The quadrupole polarizability of a Coulomb well with a repulsive 1/r² core, in two dimensions

One particle moves in the 2D continuum with H = −½∇² + V and V = 1/(8r²) − 1/r. The positive function ψ = r^(1/2) exp(−r) solves Hψ = Eψ with E = −1/2, and so is the ground state. For W = r² cos 2φ, bound α = 2⟨Wψ|(H − E)⁻¹|Wψ⟩/⟨ψ|ψ⟩ from both sides, using only averages in ψ. Bounds are rounded outwards. Widths are taken from the printed bounds; other table entries, intermediate steps and diagnostics use unrounded values.

As an exception, percentages come from the printed numbers.

The density ψ² has ⟨r²⟩ = 3, ⟨r³⟩ = 15/2, ⟨r⁴⟩ = 45/2, ⟨r⁵⟩ = 315/4 and ⟨r⁶⟩ = 315. With u = rψ′/ψ, ⟨u²r²⟩ = 63/4, ⟨u²r³⟩ = 465/8 and ⟨u²r⁴⟩ = 1935/8, and by parts ⟨2urᵏ⟩ = −(k + 2)⟨rᵏ⟩. The angular factor Y = cos 2φ has mean square 1/2, and −r²∇²Y = 4Y.

For a trial response Fψ, the energy above E is ½⟨|∇F|²⟩, so Hylleraas's principle reads α ≥ ⟨4FW − |∇F|²⟩. With F = f(r)Y this is (1/2)⟨4fr² − f′² − 4f²/r²⟩. The best multiple of r² gives Kirkwood's α ≥ (1/2)×45²/24 = 675/16 ≈ 42.18. Adding r³ gives the matrix [24, 75; 75, 585/2] and source v = (45, 315/2), so f = 30r²/31 + 9r³/31 and α ≥ (1/2)×(5535/62) = 5535/124 ≈ 44.637.

From above, take any flow J that carries the induced charge, −∇·(ψ²J) = 2ψ²W. Then ⟨4FW − |∇F|²⟩ = ⟨|J|² − |J − ∇F|²⟩, so α ≤ ⟨|J|²⟩ (Thomson's principle), with no need for a gap. For J = aY r̂ + br∇Y, any a(r) fixes 4b = 2r³ + ra′ + (1 + 2u)a, and α ≤ (1/2)⟨a² + 4b²⟩. A purely angular flow gives α ≤ (1/2)⟨r⁶⟩ = 315/2 = 157.5. For a = cr, the bound is (1/8)[1260 − 2×180c + Bc²], with B = 4×(63/4) − 8×3 = 39. At c = 60/13 it is α ≤ 1395/26 ≈ 53.66. Two terms have B = [39, 120; 120, 450] and the source 4v, so a = 12r/7 + 33r²/35 and α ≤ 1251/28 ≈ 44.679.

With n terms on each side (powers 2, 3, 1, 4, … in f, and one lower in a):
n | ms | α ≥ | α ≤ | width/α
1 | 0.7 | 42.1 | 53.7 | 26%
2 | 2 | 44.637 | 44.679 | 0.094%
3 | 3 | 44.6620 | 44.6632 | 0.0027%
4 | 5 | 44.66250 | 44.66299 | 0.0011%
6 | 10 | 44.66274 | 44.66288 | 0.00031%
8 | 18 | 44.662801 | 44.662848 | 0.00011%
12 | 42 | 44.662824 | 44.662836 | 2.7×10⁻⁵%

Before rounding, the width is exactly ⟨|J − ∇F|²⟩. The flow accounts for 78% of it at n = 1 and 38% at n = 2. Kirkwood's value, 675/16, is 5.5% too low. Read backwards with the last row, Unsöld's α ≤ 2⟨W²⟩/Δ limits the gap Δ from E to this channel's spectrum to at most 0.5038, which says less than the continuum's threshold, 1/2 above E.